Which solvable potential comes closest to a Song–Lin-type potential for bottom–charm mesons?

In the continuum in three dimensions, H = −0.4∇² + V(r), in GeV and GeV⁻¹, for a reduced mass of 1.25, with V(r) = −0.6/√r + 0.5√r. With n radial nodes, bound the levels (n = 0, ℓ = 3), (n = 0, ℓ = 4), (n = 0, ℓ = 6) and (n = 2, ℓ = 3) by pointwise comparison with solvable potentials. Errors, in brackets, are relative to the kinetic energy.

Bounds are rounded outwards (lower ones down, upper ones up). Errors and the gap come from the printed numbers.

Let U be V plus the centrifugal term. If U − W ≥ c everywhere, min–max puts each level above c plus W's level, and U − W ≤ c puts it below. Each c is proved in interval arithmetic, for rounded parameters. Only some of the forms tried are listed. On each side the last is the best, leaving aside any that barely improves on a simpler one. Errors are measured from the middle of the node count's interval.

For n = 0, ℓ = 3, U = −0.6/√r + 0.5√r + 4.8/r², and a validated node count gives 1.13560 < E < 1.13561, with a kinetic energy near 0.341.
- The Coulomb form, W = 0.4[s(s − 1)/r² − b/r], has the level 0.4[−b²/(2n + 2s)²]. With s = 4 and b = 7.25: W = 4.8/r² − 2.9/r and U − W ≥ 1.4218, tightest at r ≈ 4.4. Adding 0.4[−(7.25/8)²] ≈ −0.3285 gives E ≥ 1.093 (12%).
- The Pöschl–Teller form, W = 0.4[α²s(s − 1)/sinh²(αr) − α²b(b + 1) sech²(αr)], has the level 0.4[−α²(b − s − 2n)²] if b > s + 2n. With α = 0.16, s = 3.56 and b = 9.47: W = 0.093323264/sinh²(0.16r) − 1.015305216 sech²(0.16r) and U − W ≥ 1.49037, tightest at r ≈ 5.6. Adding 0.4[−(0.16·5.91)²] ≈ −0.35766 gives E ≥ 1.1327 (0.85%).
- From below, the search found no gain from moving s away from 4 in the Coulomb form.
- The oscillator form, W = 0.4[s(s − 1)/r² + b²r²], has the level 0.4[b(4n + 2s + 1)]. With s = 4 and b = 0.19: W = 4.8/r² + 0.01444r² and U − W ≤ 0.4891, tightest at r ≈ 4.9. Adding 0.4[0.19·9] ≈ 0.6840 gives E ≤ 1.174 (11%).
- The trigonometric Rosen–Morse form, W = 0.4[s(s − 1)α²/sin²(αr) − bα cot(αr)], has the level 0.4[−b²/(2n + 2s)² + α²(n + s)²] inside a wall at π/α. With α = 0.18, s = 4.93 and b = 8.41: W = 0.251098704/sin²(0.18r) − 0.60552 cot(0.18r) and U − W ≤ 1.11392, tightest at r ≈ 3.3 and 6.0. Adding 0.4[0.8874² − (8.41/9.86)²] ≈ 0.02399 gives E ≤ 1.1380 (0.70%).
- From above, the search found no gain from moving s away from 4 in the oscillator form.
The gap is 1.6%. This is how far the two best curves lie from U:
r | 2.4 | 3.4 | 4.6 | 6.1 | 7.7
probability inside r | 2% | 15% | 48% | 85% | 98%
Pöschl–Teller, below | 0.00675 | 0.00093 | 0.00134 | 0.00078 | 0.01737
trigonometric Rosen–Morse, above | 0.01232 | 0.00022 | 0.00125 | 0.00002 | 0.00843

For n = 0, ℓ = 4, U = −0.6/√r + 0.5√r + 8/r², and a validated node count gives 1.28307 < E < 1.28308, with a kinetic energy near 0.360.
- Coulomb, with s = 5 and b = 9.46: W = 8/r² − 3.784/r and U − W ≥ 1.6043, tightest at r ≈ 5.4. Adding 0.4[−(9.46/10)²] ≈ −0.3580 gives E ≥ 1.246 (10%).
- Pöschl–Teller, with α = 0.12, s = 4.35 and b = 13.4: W = 0.0839376/sinh²(0.12r) − 1.1114496 sech²(0.12r) and U − W ≥ 1.75246, tightest at r ≈ 4.1. Adding 0.4[−(0.12·9.05)²] ≈ −0.47176 gives E ≥ 1.2807 (0.66%).
- Oscillator, with s = 5 and b = 0.164: W = 8/r² + 0.0107584r² and U − W ≤ 0.5932, tightest at r ≈ 5.8. Adding 0.4[0.164·11] ≈ 0.7216 gives E ≤ 1.315 (8.9%).
- Trigonometric Rosen–Morse, with α = 0.16, s = 5.99 and b = 9.82: W = 0.306074624/sin²(0.16r) − 0.62848 cot(0.16r) and U − W ≤ 1.18615, tightest at r ≈ 3.9 and 6.5. Adding 0.4[0.9584² − (9.82/11.98)²] ≈ 0.09865 gives E ≤ 1.2848 (0.48%).

For n = 0, ℓ = 6, U = −0.6/√r + 0.5√r + 16.8/r², and a validated node count gives 1.52551 < E < 1.52552, with a kinetic energy near 0.395.
- Coulomb, with s = 7 and b = 13.8: W = 16.8/r² − 5.52/r and U − W ≥ 1.8845, tightest at r ≈ 7.1. Adding 0.4[−(13.8/14)²] ≈ −0.3887 gives E ≥ 1.495 (7.7%).
- Pöschl–Teller, with α = 0.093, s = 6.21 and b = 18.3: W = 0.11193224436/sinh²(0.093r) − 1.221896124 sech²(0.093r) and U − W ≥ 2.03009, tightest at r ≈ 8.8. Adding 0.4[−(0.093·12.09)²] ≈ −0.50568 gives E ≥ 1.5244 (0.28%).
- Oscillator, with s = 7 and b = 0.131: W = 16.8/r² + 0.0068644r² and U − W ≤ 0.7643, tightest at r ≈ 7.6. Adding 0.4[0.131·15] ≈ 0.7860 gives E ≤ 1.551 (6.5%).
- Trigonometric Rosen–Morse, with α = 0.11, s = 8.78 and b = 16.8: W = 0.330612656/sin²(0.11r) − 0.7392 cot(0.11r) and U − W ≤ 1.5196, tightest at r ≈ 9.4. Adding 0.4[0.9658² − (16.8/17.56)²] ≈ 0.00698 gives E ≤ 1.5266 (0.27%).

For n = 2, ℓ = 3, U = −0.6/√r + 0.5√r + 4.8/r², and a validated node count gives 1.5413 < E < 1.5414, with a kinetic energy near 0.401.
- Coulomb, with s = 4 and b = 11.6: W = 4.8/r² − 4.64/r and U − W ≥ 1.7523, tightest at r ≈ 6.2. Adding 0.4[−(11.6/12)²] ≈ −0.3738 gives E ≥ 1.378 (41%).
- Pöschl–Teller, with α = 0.11, s = 3.38 and b = 16: W = 0.038934896/sinh²(0.11r) − 1.31648 sech²(0.11r) and U − W ≥ 1.8902, tightest at r ≈ 3.0 and 9.7. Adding 0.4[−(0.11·8.62)²] ≈ −0.3596 gives E ≥ 1.530 (2.8%).
- Oscillator, with s = 4 and b = 0.122: W = 4.8/r² + 0.0059536r² and U − W ≤ 0.8221, tightest at r ≈ 8.3. Adding 0.4[0.122·17] ≈ 0.8296 gives E ≤ 1.652 (28%).
- Trigonometric Rosen–Morse, with α = 0.14, s = 5.3 and b = 11: W = 0.1786736/sin²(0.14r) − 0.616 cot(0.14r) and U − W ≤ 1.3618, tightest at r ≈ 9.8. Adding 0.4[1.022² − (11/14.6)²] ≈ 0.1907 gives E ≤ 1.553 (2.9%).

By these comparisons, the step from (n = 0, ℓ = 6) up to (n = 2, ℓ = 3) is between 0.003 and 0.029, which proves their order.